Orientation of trifluorophosphine in 400 kV/cm and 300 GW/cm²

Treat trifluorophosphine (SMILES FP(F)F) as a rigid symmetric top with B = 7.648 GHz. A static field of 400 kV/cm acts on its dipole of 1.1 D, and a nonresonant laser of 300 GW/cm², polarized along that field, acts on its polarizability anisotropy of −0.45 Å³ (B3LYP/def2-TZVPPD). The coupling is 0.5034 GHz per D·kV/cm and 0.3163 GHz per Å³·GW/cm². In units of B, rounded, with constants dropped and nuclear spin ignored,

H = J² − 29 cos θ + 5.58 cos²θ,

where θ is the angle between axis and field. The angular momentum J has projection M = 2 on the field and K = 2 on the axis. Bound the lowest energy E in this sector, and its ⟨cos θ⟩. All claims are about this model, not about experiment.

Bounds, including derived ones and the tabulated min U and max U, are rounded outwards (lower ones down, upper ones up). Slacks come from the printed numbers.

Put c = cos θ and write the state's θ dependence as (1 + c)²f(c). Then H takes f to −(1 − c²)f″ + (−4 + 6c)f′ + (6 − 29c + 5.58c²)f. Dropping the derivatives gives E ≥ −17.42, from c = 1. The field-free state f = 1 has ⟨c⟩ = 2/3 and ⟨c²⟩ = 11/21, so E ≤ −10.410.

For f = exp(∫W dc) the local energy is

U = 6 − 29c + 5.58c² + (−4 + 6c)W − (1 − c²)(W′ + W²),

and Barta's inequalities put E between its least and greatest values on [−1, 1]. The least is concave in W, so finding a good polynomial W is a convex problem.

W = 2.05 gives U = −6.4025 − 16.7c + 9.7825c², with minimum −13.530 at c = 0.85.

W = 2.7575 − 0.7183c gives U ≈ −11.91551 − 5.62038c + 7.63975c² − 3.96142c³ + 0.51595c⁴, with minima −13.3417 at c = 0.73 and −13.3416 at c = 1.

W = 2.90443 − 1.02853c + 0.16908c² gives U ≈ −13.024904 − 1.822873c + 4.099648c² − 4.274139c³ + 2.011448c⁴ − 0.347808c⁵ + 0.028588c⁶, with minima −13.33113 at c = 0.56 and −13.33114 at c = 0.92.

In the table, Ritz's upper bound uses a polynomial f of one degree more than W. Degree 25 gives E ≤ −13.33003794, which is 2.92 below the field-free state's energy. Slack is the distance from min U up to that bound, relative to 2.92. The moments are those of the dual optimum, an uncertified distribution on the lowest points of U.

degree of W | min U | slack | max U | Ritz | ⟨c⟩ | ⟨c²⟩ | time
0 | −13.53 | 6.8% | 21 | −12.94 | 0.853 | 0.727 | 30 ms
1 | −13.342 | 0.41% | 6 | −13.303 | 0.854 | 0.748 | 60 ms
2 | −13.3312 | 0.040% | 0 | −13.32929 | 0.854 | 0.749 | 90 ms
3 | −13.33019 | 0.0052% | −4.4 | −13.3300334 | 0.854 | 0.749 | 100 ms
5 | −13.3300421 | 0.00014% | −9.0 | −13.33003794 | 0.854 | 0.749 | 200 ms

The state of degree 25 has ⟨c⟩ = 0.854 and ⟨c²⟩ = 0.749. Altogether −13.3300421 ≤ E ≤ −13.33003794, or about −101.9 GHz for trifluorophosphine. Barta's lower bound is closer than Ritz's upper one at degree 0 and 1. The constant W = 29/6 would make U flat, and the bound exact, if the cos²θ coupling were W² ≈ 23.4 in place of −5.58.

E is concave in the coupling x = 29 of cos θ, with slope −⟨cos θ⟩. Lower bounds on either side (each from its own W), with the Ritz bound at x (rounded up), therefore enclose the slope. W of degree 0 gives E ≥ −5.2 at x = 19 and E ≥ −22.19 at 39, so (−5.2 + 13.33)/10 ≤ ⟨cos θ⟩ ≤ (−13.33 + 22.19)/10, or 0.813 ≤ ⟨cos θ⟩ ≤ 0.886. W of degree 1 gives E ≥ −10.793 at x = 26 and E ≥ −15.917 at 32, so (−10.793 + 13.33)/3 ≤ ⟨cos θ⟩ ≤ (−13.33 + 15.917)/3, or 0.845 ≤ ⟨cos θ⟩ ≤ 0.863. W of degree 5 gives E ≥ −13.244629 at x = 28.9 and E ≥ −13.415485 at 29.1, so (−13.244629 + 13.330037)/0.1 ≤ ⟨cos θ⟩ ≤ (−13.330037 + 13.415485)/0.1, or 0.85408 ≤ ⟨cos θ⟩ ≤ 0.85448. The mean dipole of trifluorophosphine along the field is between 0.93948 and 0.93993 D.

Gaps and ratios use the printed bounds unless stated. Intermediate decimals and uncertified values are each rounded from full precision. The final lower bound is the table's at degree 5.